Barta's bound for the XY model on a 12-site fragment of the simple cubic lattice

For 12 spins 1/2, H = Σ (SᵢˣSⱼˣ + SᵢʸSⱼʸ) over 14 bonds: 1–4, 2–9, 3–4, 3–5, 4–6, 5–6, 6–7, 6–11, 7–8, 7–9, 7–12, 8–10, 9–10, 11–12. Bound the lowest energy E with total Sᶻ = 0, and the step from E to the lowest energy with Sᶻ = 1.

Bounds are rounded outwards (lower ones down, upper ones up) unless marked “about”, and the stars' minima are rounded down. Errors and the step's range come from the printed bounds.

Rotating the sublattice {1,3,6,8,9,12} by π about z (Marshall) makes every exchange element −1/2, so E ≥ min Hψ/ψ for any ψ > 0 on the 924 configurations with 6 spins down. If a counts antiparallel bonds, ψ = 1 has Hψ/ψ = −0.5a. As a is at most 14 and averages 14×2×6×6/(12×11) = 84/11, −7 ≤ E ≤ −3.818.

Take ψ = tᵃ with t = 1.17. Exchanging an antiparallel bond's spins adds −½t^(the change in a) to the diagonal energy. The worst configuration at each a:
a | configurations | down spins of the worst | Hψ/ψ
14 | 2 | {2,4,5,7,10,11} | −½(5t⁻² + 2t⁻³ + 4t⁻⁴ + 2t⁻⁵ + t⁻⁶) ≥ −4.169
12 | 18 | {1,3,6,8,9,11} | −½(t² + 7t⁻² + 4t⁻³) ≥ −4.490
11 | 28 | {2,4,5,8,9,11} | −½(t + 2 + t⁻¹ + 5t⁻² + 2t⁻³) ≥ −4.464
10 | 86 | {1,3,7,8,9,11} | −½(t² + 6 + 2t⁻¹ + t⁻²) ≥ −4.905
9 | 124 | {2,3,6,7,8,11} | −½(t² + 2t + 4 + t⁻¹ + t⁻²) ≥ −4.648
8 | 208 | {1,2,5,6,7,8} | −½(4t² + 2t + 2) ≥ −4.908
7 | 240 | {1,2,4,6,7,8} | −½(t³ + 4t² + t + 1) ≥ −4.624
6 | 134 | {1,2,4,6,7,9} | −½(2t³ + 4t²) ≥ −4.340
5 | 52 | {1,2,3,4,8,10} | −½(t⁵ + t⁴ + t² + t + 1) ≥ −3.803
4 | 26 | {1,2,3,4,9,10} | −½(2t⁵ + 2t²) ≥ −3.562
3 | 4 | {1…6} | −½(t⁴ + 2t²) ≥ −2.306
2 | 2 | {1,3,4,5,6,11} | −½(t⁶ + t²) ≥ −1.968
So E ≥ −4.908. Raising t worsens the row a = 8, and lowering it a = 10. Numerically, those values of a hold 23% and 25% of the true state's weight.

For comparison, a star of d bonds with Sᶻ = m has its lowest level at −Δ/4 − ½√((d+1)²/4 + (Δ² − 1)m²) if |m| ≤ (d − 1)/2, where Δ = 0 is the zz coupling. Its polarized states, at Δd/4, lie higher. H is the sum of the stars of 1, 2, 3 and 4 bonds around {1,3,6,8,9,12}, with the minima −2/4, −½√(1.5² − 1×0.5²), −4/4 and −½√(2.5² − 1×0.5²), so E ≥ −0.5 − 3×0.708 − 1 − 1.225 = −4.849.

The eigenvector certifies −4.28271 ≤ E ≤ −4.28270. Barta's and Rayleigh's bounds, each optimized, with parameters counted after symmetry and errors relative to that upper end:
  tᵃ (1 parameter): −4.905 (15%) and −4.131 (3.5%)
  a factor per bond (8 parameters): −4.600 (7.4%) and −4.205 (1.8%)
  + pairs at distance 2 (17 parameters): −4.406 (2.9%) and −4.260 (0.53%)
  + all pairs (30 parameters): −4.344 (1.4%) and −4.2812 (0.035%)
Rayleigh's best t is about 1.211, and at its unrounded value Barta's bound is about −5.1.

With 5 spins down, such functions give [−4.249, −4.1632]. So by them alone the step lies between −4.249 + 4.2812 = 0.0322 and −4.1632 + 4.344 = 0.1808. That sector's eigenvector certifies [−4.16583, −4.16582], and the two eigenvectors narrow the difference to [0.11687, 0.11689].